Contact forces on a line: energy bounds for ABCD with masses 1 : 1 : 4 : 6

Particles on a continuous line, at zero total momentum, have H = Σpᵢ²/2mᵢ − Σgᵢⱼ δ(xᵢ − xⱼ), with ħ = 1, masses m_A = 1, m_B = 1, m_C = 4 and m_D = 6, and couplings g_AB = 4, g_AC = 2, g_AD = 4, g_BC = 1, g_BD = 1 and g_CD = 2. Bound the bottom E of the spectrum of ABCD, and test its stability.

Bounds given as decimals are rounded outwards (lower ones down, upper ones up), and decimal values of ε down. Percentages come from the printed numbers.

Pairs. If the kinetic energy is shared out as Σaᵢⱼpᵢⱼ², with pᵢⱼ conjugate to xᵢ − xⱼ, each attractive pair contributes at least −g²/4a. With μ the reduced mass, the naive a = 1/(6μ) drops the pairs' overall motion, and Hall and Post's a = (mᵢ + mⱼ)/(2μΣm) does not. Their optimized version also mixes spectators' momenta into each pᵢⱼ (particles are numbered alphabetically). Percentages are gaps to the best upper bound, relative to its size.
The attractive pairs AB, AC, AD, BC, BD and CD get a = (1/3, 5/24, 7/36, 5/24, 7/36, 5/72) and E ≥ −12 − 24/5 − 144/7 − 6/5 − 9/7 − 72/5 = −1899/35 (102%), or a = (1/6, 25/96, 49/144, 25/96, 49/144, 25/144) and E ≥ −24 − 96/25 − 576/49 − 24/25 − 36/49 − 144/25 ≥ −47.05 (75%). With p₁₂ = (p₁ − p₂)/2 + (37/208)p₃ + (5/26)p₄, p₁₃ = (p₁ − p₃)/2 − (4/59)p₂ − (19/118)p₄, p₁₄ = (p₁ − p₄)/2 − (15/98)p₂ − (29/98)p₃, p₂₃ = (p₂ − p₃)/2 − (15/64)p₁ − (59/192)p₄, p₂₄ = (p₂ − p₄)/2 − (55/178)p₁ − (33/89)p₃ and p₃₄ = (p₃ − p₄)/2 − (1/6)p₁ − (7/60)p₂, the shares can be a = (0.5892, 0.2264, 0.4054, 0.1414, 0.1347, 0.1578), rounded down, and E ≥ −31.04 (15%).

Orderings. Cut space into the orderings of the particles, and split each contact's g into shares y and y′ for the two orderings that meet there. In one ordering, give the particles numbers u that step up by y from left to right. Completing the squares |∂ᵢΨ + 2mᵢuᵢΨ|², with Σmu shifted to 0, absorbs those shares and leaves the energy ε = −2[Σmu² − (Σmu)²/Σm], so E ≥ min ε. One choice is y = g/2. Another is Barta's, 2mᵢuᵢ = −∂ᵢ ln ψ for ψ = exp(−Σκᵢⱼ|xᵢ − xⱼ|) with κ = μg, and then ε is ψ's local energy. Mirror images are counted together.
Here κ = 2 (AB), 8/5 (AC), 24/7 (AD), 4/5 (BC), 6/7 (BD) and 24/5 (CD).
ordering | ε for y = g/2 | 2mu from ψ | its ε
ABCD | −47/2 | −246/35, 12/35, −12/5, 318/35 | −32.36
ABDC | −125/6 | −246/35, 12/35, −18/35, 36/5 | −31.27
ACBD | −227/24 | −246/35, −4, 68/35, 318/35 | −35.47
ACDB | −275/24 | −246/35, −4, 258/35, 128/35 | −37.92
ADBC | −371/24 | −246/35, −78/35, 72/35, 36/5 | −33.72
ADCB | −443/24 | −246/35, −78/35, 28/5, 128/35 | −35.73
BACD | −94/3 | −128/35, −106/35, −12/5, 318/35 | −18.88
BADC | −142/3 | −128/35, −106/35, −18/35, 36/5 | −871/49
BCAD | −1283/24 | −128/35, −28/5, 6/35, 318/35 | −17.51
BDAC | −401/8 | −128/35, −258/35, 134/35, 36/5 | −25.03
CABD | −377/6 | −36/5, −134/35, 68/35, 318/35 | −22.58
CBAD | −106 | −36/5, −72/35, 6/35, 318/35 | −759/49
Halving is limited by CBAD, where u = (0, 1/2, 5/2, 9/2) and E ≥ −2[128 − 30²/12] = −106 (294%). Barta's choice is limited by ACDB, and gives E ≥ −37.92 (41%).

Best shares. Maximizing min ε, with y + y′ ≥ g at each contact, is a convex problem, whose solution is rounded here. The last column compares its multipliers with the orderings' probabilities in the best one-term trial state, each rounded so that they add up to 1.
ordering | y | ε | probability
ABCD | 3.12, −0.25, 1.03 | −27.22 | 0.077 / 0.068
ABDC | 3.24, −0.09, 0.97 | −27.28 | 0.093 / 0.087
ACBD | 2.49, 1.25, −0.03 | −27.23 | 0.049 / 0.045
ACDB | 2.39, 1.05, 1.03 | −27.33 | 0.133 / 0.111
ADBC | 2.82, 1.09, 0.04 | −27.20 | 0.067 / 0.064
ADCB | 2.67, 0.95, 0.96 | −27.24 | 0.145 / 0.126
BACD | 0.88, 1.47, 1.04 | −27.37 | 0.095 / 0.109
BADC | 0.76, 1.82, 0.96 | −27.26 | 0.119 / 0.139
BCAD | 1.26, 0.53, 1.33 | −27.13 | 0.071 / 0.081
BDAC | 1.24, 2.18, −0.39 | −27.28 | 0.086 / 0.091
CABD | −0.49, 2.74, −0.24 | −27.26 | 0.032 / 0.037
CBAD | −0.26, 1.26, 1.18 | −27.34 | 0.033 / 0.042
So E ≥ −27.37, and with six decimals in y, E ≥ −27.27 (1.4%, 0.08 s).

Upper bounds. The state exp(−Σ c × gap between neighbours) is continuous if each rate c depends only on the two groups that the gap separates, and an ordering then has weight Π1/c, as does its mirror image.
Barta's ψ has c = 246/35 (A|BCD), 128/35 (B|ACD), 36/5 (C|ABD), 318/35 (D|ABC), 234/35 (AB|CD), 386/35 (AC|BD) and 324/35 (AD|BC), and the weighted mean of its unrounded ε gives E ≤ −26.31. Rates (6.4, 4, 7.8, 9.9, 7.2, 11, 9.7) give −26.71, and a sum of six such terms gives −26.90 (6.3 s).

Result. The same method bounds the fragments, whose energies are the break-up thresholds. For the whole cluster, −27.27 ≤ E ≤ −26.90. The thresholds obey E(ACD) ≥ −17.21, E(ABD) ≥ −14.10, E(CD) + E(AB) ≥ −8.80 and E(ABC) ≥ −7.57, and the rest are no lower than the last, so ABCD is stable by at least 9.6.